A particle in a convex heptagon

The vertices are A(2, 0), B(7, 1), C(9, 3), D(9, 6), E(1, 8), F(0, 6) and G(0, 1). Bound the lowest eigenvalue λ of the continuum −∇² with hard walls.

Bounds are rounded outwards (lower ones down, upper ones up), and mean energies are rounded up. Gaps and errors come from the printed bounds.

Each side has a linear function d that vanishes on it, and a point's distance from it is d/|∇d|.

side | function | length | value at (4, 4) | length/distance
AB | d₁ = 5y + 2 − x | √26 | 18 | 13/9
BC | d₂ = y + 6 − x | 2√2 | 6 | 2/3
CD | d₃ = 9 − x | 3 | 5 | 3/5
DE | d₄ = 33 − x − 4y | 2√17 | 13 | 34/13
EF | d₅ = 2x + 6 − y | √5 | 10 | 1/2
FG | d₆ = x | 5 | 4 | 5/4
GA | d₇ = x + 2y − 2 | √5 | 10 | 1/2

The area is S = 55.5, the perimeter P = 28.646, and the last column adds up to Q = 7.5765. As 4d₁ + 5d₄ + 9d₆ = 173, the inradius is R ≤ 173/(4√26 + 5√17 + 9) ≤ 3.460. With j = 2.4048255… the first zero of J₀, the classical inequalities for convex regions give:

name | inequality | bound
Hersch | λ ≥ (π/2R)² | 0.2061
Makai | λ ≥ (πP/4S)² | 0.1643
Faber–Krahn | λ ≥ πj²/S | 0.3273
Pólya–Szegő | λ ≤ j²Q/2S | 0.3948
Pólya | λ ≤ (πP/2S)² | 0.6574

Next, |∇ψ|² = (1/10)(∂xψ − 2∂yψ)² + (5/6)(∂xψ)² + (1/15)(∂xψ + 3∂yψ)². The longest chords in these directions are (41/11)×(1, −2) (between E and (52/11, 6/11)), 9×(1, 0) (between F and D) and (31/13)×(1, 3) (between A and (57/13, 93/13)). On a chord t×v, the squared derivative along v costs at least π²/t², so λ ≥ π²(121/16810 + 5/486 + 169/14415) ≥ 0.2882.

Barta's bound is the infimum of −∇²φ/φ for a positive φ. With φ = d₁^0.6 d₂^0.4 d₃^0.6 d₄^0.9 d₅^0.6 d₆^0.4 d₇^0.5 that ratio is

6.24/d₁² + 0.48/d₂² + 0.24/d₃² + 1.53/d₄² + 1.2/d₅² + 0.24/d₆² + 1.25/d₇² − 2.88/(d₁d₂) − 0.72/(d₁d₃) + 20.52/(d₁d₄) + 5.04/(d₁d₅) + 0.48/(d₁d₆) − 5.4/(d₁d₇) − 0.48/(d₂d₃) + 2.16/(d₂d₄) + 1.44/(d₂d₅) + 0.32/(d₂d₆) − 0.4/(d₂d₇) − 1.08/(d₃d₄) + 1.44/(d₃d₅) + 0.48/(d₃d₆) + 0.6/(d₃d₇) − 2.16/(d₄d₅) + 0.72/(d₄d₆) + 8.1/(d₄d₇) − 0.96/(d₅d₆) − 0.4/(d₆d₇).

Exact Bernstein coefficients on 14 triangles show it to be at least 0.258. At (3.9, 3.3), where d = (14.6, 5.4, 5.1, 15.9, 10.5, 3.9, 8.5), it is 0.2592. This bound is below Faber–Krahn's.

Crouzeix–Raviart elements prove λ₂ ≥ 0.763, so Temple's bound is mean − variance/(0.763 − mean). The trial states are d₁d₂d₃d₄d₅d₆d₇ times a polynomial. The mean energy and variance below belong to the polynomial that is best for Temple, and Rayleigh's upper bound has its own.

degree | terms | mean | variance | Temple | Rayleigh | gap/Rayleigh | time
0 | 1 | 0.4598 | 0.137167 | 0.0074 | 0.4598 | 98% | 8 ms
1 | 3 | 0.3971 | 0.06086 | 0.2307 | 0.3903 | 41% | 10 ms
2 | 6 | 0.3890 | 0.05802 | 0.2338 | 0.3730 | 37% | 10 ms
4 | 15 | 0.3798 | 0.04428 | 0.2642 | 0.3641 | 27% | 10 ms
6 | 28 | 0.3724 | 0.0324 | 0.2894 | 0.3620 | 20% | 20 ms
8 | 45 | 0.3688 | 0.0258 | 0.3033 | 0.36139 | 16% | 30 ms

Lehmann–Goerisch with 971 quintic finite-element functions gives 0.3609408 ≤ λ ≤ 0.3609411. Measured from the latter, Temple's error at degree 8 is about 130 times Rayleigh's. At F, with 153.4°, ψ grows as r^1.17, but these polynomials as r².